Critical couplings of the well r/(e^r − 1), from Birman–Schwinger traces

In the continuum in three dimensions, H = −∇² − g v(r) (ħ = 1, mass ½), with v(r) = r/(e^r − 1). Bound states with ℓ = 0 appear at couplings g₁ < g₂ < …. Bound the first two from the sums Tₙ = Σⱼ gⱼ⁻ⁿ, then repeat for ℓ = 1 and for ℓ = 2.

Bounds are rounded outwards (lower ones down, upper ones up). Percentages come from the printed numbers.

At zero energy the radial function is f, with f″ + 2f′/r = −g v f and f(0) = 1. It decays when the Jost function D(g) = f(∞) vanishes. Expanding f = Σ(−g)ⁿfₙ gives f₀ = 1 and fₙ₊₁(r) = ∫₀^r s v(s) [1 − s/r] fₙ(s) ds, and these nested integrals were enclosed with piecewise Taylor polynomials in 0.8 s. With D = Σ(−g)ⁿdₙ:

d₁ = ∫ r v dr ≈ 2.404114
d₂ ≈ 1.386096, d₃ ≈ 0.3512961, d₄ ≈ 0.04984735, d₅ ≈ 0.004515578

Decimals are shown rounded, and later steps use unrounded values. D is the determinant Π(1 − g/gⱼ) of a positive kernel, so T₁ = d₁, T₂ = d₁T₁ − 2d₂, and so on by Newton's identities:

T₂ ≈ 5.7797632 − 2.7721915 ≈ 3.007572
T₃ ≈ 7.230545 − 3.332332 + 1.053888 ≈ 4.952101
T₄ ≈ 11.90541425 − 4.16878235 + 0.84455586 − 0.19938938 ≈ 8.381798
T₅ ≈ 14.24600

Positivity means Tₙ^(−1/n) < g₁ < Tₙ₋₁/Tₙ. By Bonferroni's inequalities, the first zero of D cut off at order n is a lower bound for odd n and an upper one for even n. A validated node count gives 0.5878641 < g₁ < 0.5878642, and brackets give each printed bound's relative error, from the middle of that interval.

n | Tₙ^(−1/n) | Tₙ₋₁/Tₙ | zero at order n
1 | 0.415 (29%) | none | 0.415 (29%)
2 | 0.576 (2.0%) | 0.800 (36%) | 0.693 (18%)
3 | 0.5866 (0.22%) | 0.608 (3.4%) | 0.5829 (0.84%)
4 | 0.58771 (0.026%) | 0.5909 (0.52%) | 0.58815 (0.049%)
5 | 0.587843 (0.0036%) | 0.58837 (0.086%) | 0.587853 (0.0019%)

Four traces also define a 2×2 Ritz problem, (T₁ − gT₂)(T₃ − gT₄) = (T₂ − gT₃)², or g² − 7.668232g + 4.171693 = 0. Its roots G₁ ≈ 0.589312 and G₂ ≈ 7.0789 give g₁ ≤ 0.5894, 2.0 times closer than T₃/T₄, and g₂ ≤ 7.08. Taking G₂⁻⁴ ≈ 0.000398 out of T₄ raises that trace's bound from 0.5877135 to g₁ ≥ 0.5877205, which removes 4.6% of its error. Taking G₁⁻² ≈ 2.8794 out of T₂ gives g₂ ≥ 2.79, which is 16% below the node count's g₂ ≈ 3.3085.

For ℓ = 1, the kernel is [1 − (s/r)³]/3:
d₁ = ∫ r v dr/3 ≈ 0.8013713
d₂ ≈ 0.2425287, d₃ ≈ 0.03910007, d₄ ≈ 0.003925673
T₂ ≈ 0.6421959 − 0.4850573 ≈ 0.1571386
T₃ ≈ 0.12592636 − 0.19435550 + 0.11730021 ≈ 0.04887107
T₄ ≈ 0.03916387 − 0.03811061 + 0.03133367 − 0.01570269 ≈ 0.01668424
Then g² − 24.38647g + 62.01388 = 0, so 2.782 ≤ g₁ ≤ 2.885 and, from T₂, 5.20 ≤ g₂ ≤ 21.6.

For ℓ = 2, the kernel is [1 − (s/r)⁵]/5:
d₁ = ∫ r v dr/5 ≈ 0.4808228
d₂ ≈ 0.09758379, d₃ ≈ 0.01137466, d₄ ≈ 0.0008710695
T₂ ≈ 0.23119053 − 0.19516758 ≈ 0.03602295
T₃ ≈ 0.017320656 − 0.046920506 + 0.034123968 ≈ 0.004524118
T₄ ≈ 0.0021752988 − 0.0035152562 + 0.0054691935 − 0.0034842778 ≈ 0.0006449583
Then g² − 53.20194g + 317.3366 = 0, so 6.27 ≤ g₁ ≤ 6.85 and, from T₃, 8.9 ≤ g₂ ≤ 46.4.

In these two cases node counts give g₁ ≈ 2.8007 and 6.4079, and g₂ ≈ 7.0923 and 12.265, so g₂/g₁ goes from 5.63 to 2.53 and 1.91. Bargmann's 1/T₁ now falls short of g₁ by 55% and 68%, and T₂^(−1/2) by 9.9% and 18%. These intervals don't order the second ℓ = 0 level and the first ℓ = 2 level, which the node count puts at g ≈ 3.3085 and 6.4079.